A particle in a polyomino of 13 squares

· A B · ·
· C D E F
G H I J ·
K · L M ·

A to M are unit squares. Bound the lowest eigenvalue λ of the continuum −∇² in the lettered region, with ψ = 0 on its walls. Which shared edges matter most to the lower bound?

Bounds are rounded outwards (lower ones down, upper ones up). Gaps and losses come from the printed bounds.

Enlarging the region lowers λ, so the enclosing 5×4 box gives λ ≥ π²(1/25 + 1/16) ≥ 1.011. Rounding it into a disc of the same area 13 also lowers it (Faber–Krahn), so λ ≥ 2.4048²π/13 ≥ 1.397. Along a wall-to-wall chord of length ℓ, the kinetic energy is at least π²/ℓ² per unit probability. Summed over the axis-parallel chords through a point, 1/ℓ² is 1/16 + 1/16 = 1/8 in D and I; 1/16 + 1/9 = 25/144 in C, E, H and J; 1/16 + 1/4 = 5/16 in B, G and L; 1/9 + 1/4 = 13/36 in A and M; 1/16 + 1 = 17/16 in F; 1/4 + 1 = 5/4 in K. So λ ≥ π²/8 ≥ 1.233.

The inscribed 2×3 rectangle ABCDHI gives λ ≤ 13π²/36 ≤ 3.565. A better trial state mixes the normalized ground states of four rectangles, each extended by zero: u₁ on ABCDHI (2×3, level 3.565), u₂ on CDEHIJ (3×2, level 3.565), u₃ on DEIJLM (2×3, level 3.565) and u₄ on CDEF (4×1, level 10.49). Where they overlap, (∫uᵢuⱼ, ∫∇uᵢ·∇uⱼ) is (0.656, 1.44) for u₁u₂ and u₂u₃; (0.193, −0.458) for u₁u₃; (0.429, 0.737) for u₁u₄; (0.534, 1.65) for u₂u₄; (0.303, 0.521) for u₃u₄. These are rounded to the safe side, and ψ = 10u₁ + 4u₂ + 10u₃ + u₄ has ∫ψ² ≥ 379.472 and ∫|∇ψ|² ≤ 957.69, so λ ≤ 2.524.

Hersch's method gives each shared edge its own number p, and adds p∫ψ² over that edge to the energy on one side and −p∫ψ² on the other, which changes nothing in total. Each square then separates into intervals with these Robin coefficients at their ends (∞ at walls), and λ is at least the lowest square's level. The table gives each interval's two coefficients and its ground state, with rounded constants and coordinates measured within the square, and adds up the exact levels, each rounded down.

square | x ends: ground state | y ends: ground state | level ≥
A | (∞, −0.5): sin(1.17x) | (−0.7, ∞): sin(0.921(1−y)) | 1.358 + 0.847 = 2.205
B | (0.5, ∞): sin(1.84(1−x)) | (−1.4, ∞): sinh(1.14(1−y)) | 3.373 − 1.301 = 2.072
C | (∞, −0.4): sin(1.26x) | (−0.1, 0.7): cos(0.663y + 0.15) | 1.598 + 0.439 = 2.037
D | (0.4, 0.9): cos(1.06x − 0.36) | (0, 1.4): cos(0.967y) | 1.129 + 0.934 = 2.063
E | (−0.9, 2.8): sinh(0.619(1−x) + 0.22) | (0, ∞): cos(πy/2) | −0.384 + 2.467 = 2.083
F | (−2.8, ∞): sinh(2.78(1−x)) | (∞, ∞): sin(πy) | −7.720 + 9.869 = 2.149
G | (∞, −2): sinh(1.92x) | (2.8, ∞): sin(2.43(1−y)) | −3.668 + 5.892 = 2.224
H | (2, −0.9): sinh(0.719x + 0.38) | (∞, 0.1): sin(1.63y) | −0.517 + 2.663 = 2.146
I | (0.9, 0.4): cos(1.06x − 0.70) | (1.4, 0): cos(0.967(1−y)) | 1.129 + 0.934 = 2.063
J | (−0.4, ∞): sin(1.26(1−x)) | (0.7, 0): cos(0.751(1−y)) | 1.598 + 0.563 = 2.161
K | (∞, ∞): sin(πx) | (∞, −2.8): sinh(2.78y) | 9.869 − 7.720 = 2.149
L | (∞, 0.5): sin(1.84x) | (∞, −1.4): sinh(1.14y) | 3.373 − 1.301 = 2.072
M | (−0.5, ∞): sin(1.17(1−x)) | (∞, −0.7): sin(0.921y) | 1.358 + 0.847 = 2.205

Hence λ ≥ 2.037, set by C. Subdividing tightens this. Each row below uses the optimal p on its grid for the lower bound, and Rayleigh–Ritz with piecewise biquadratic functions for the upper one. Graded parts grow as 1:3:5:… from both ends.

parts per side | numbers p | functions | lower | upper | gap/upper | time
1 | 16 | 33 | 2.087 | 2.299 | 9.2% | 8 ms
2 equal | 84 | 169 | 2.162 | 2.274 | 4.9% | 20 ms
4 equal | 376 | 753 | 2.212 | 2.265 | 2.3% | 40 ms
8 equal | 1584 | 3169 | 2.237 | 2.262 | 1.1% | 0.1 s
8 graded | 1584 | 3169 | 2.247 | 2.260 | 0.58% | 0.1 s
16 graded | 6496 | 12993 | 2.2553 | 2.2588 | 0.15% | 0.7 s

The certificate's 2.037 closes 74% of the gap between Faber–Krahn's 1.397 and the upper bound 2.2588.

The undivided squares give 2.087 with optimal p. Here one edge at a time is held at p = 0, a plain Neumann cut, and the others are re-optimized.

edge | size of its best p | λ ≥ | loss
B–D | 1.37 | 1.834 | 0.253
I–L | 1.37 | 1.835 | 0.252
D–E | 0.93 | 1.896 | 0.191
H–I | 0.91 | 1.900 | 0.187
E–F | 2.81 | 2.014 | 0.073
I–J | 0.43 | 2.017 | 0.070
C–D | 0.41 | 2.021 | 0.066
G–H | 2.03 | 2.022 | 0.065
A–C | 0.79 | 2.042 | 0.045
J–M | 0.79 | 2.043 | 0.044
G–K | 2.81 | 2.070 | 0.017
L–M | 0.45 | 2.075 | 0.012
A–B | 0.44 | 2.075 | 0.012
C–H | 0.08 | 2.086 | 0.001

No other edge costs more than the last row. The largest p, 2.81 at E–F (tied with one other), isn't the most needed: its two squares hold 6.8% of the best trial state, and those of B–D hold 30%.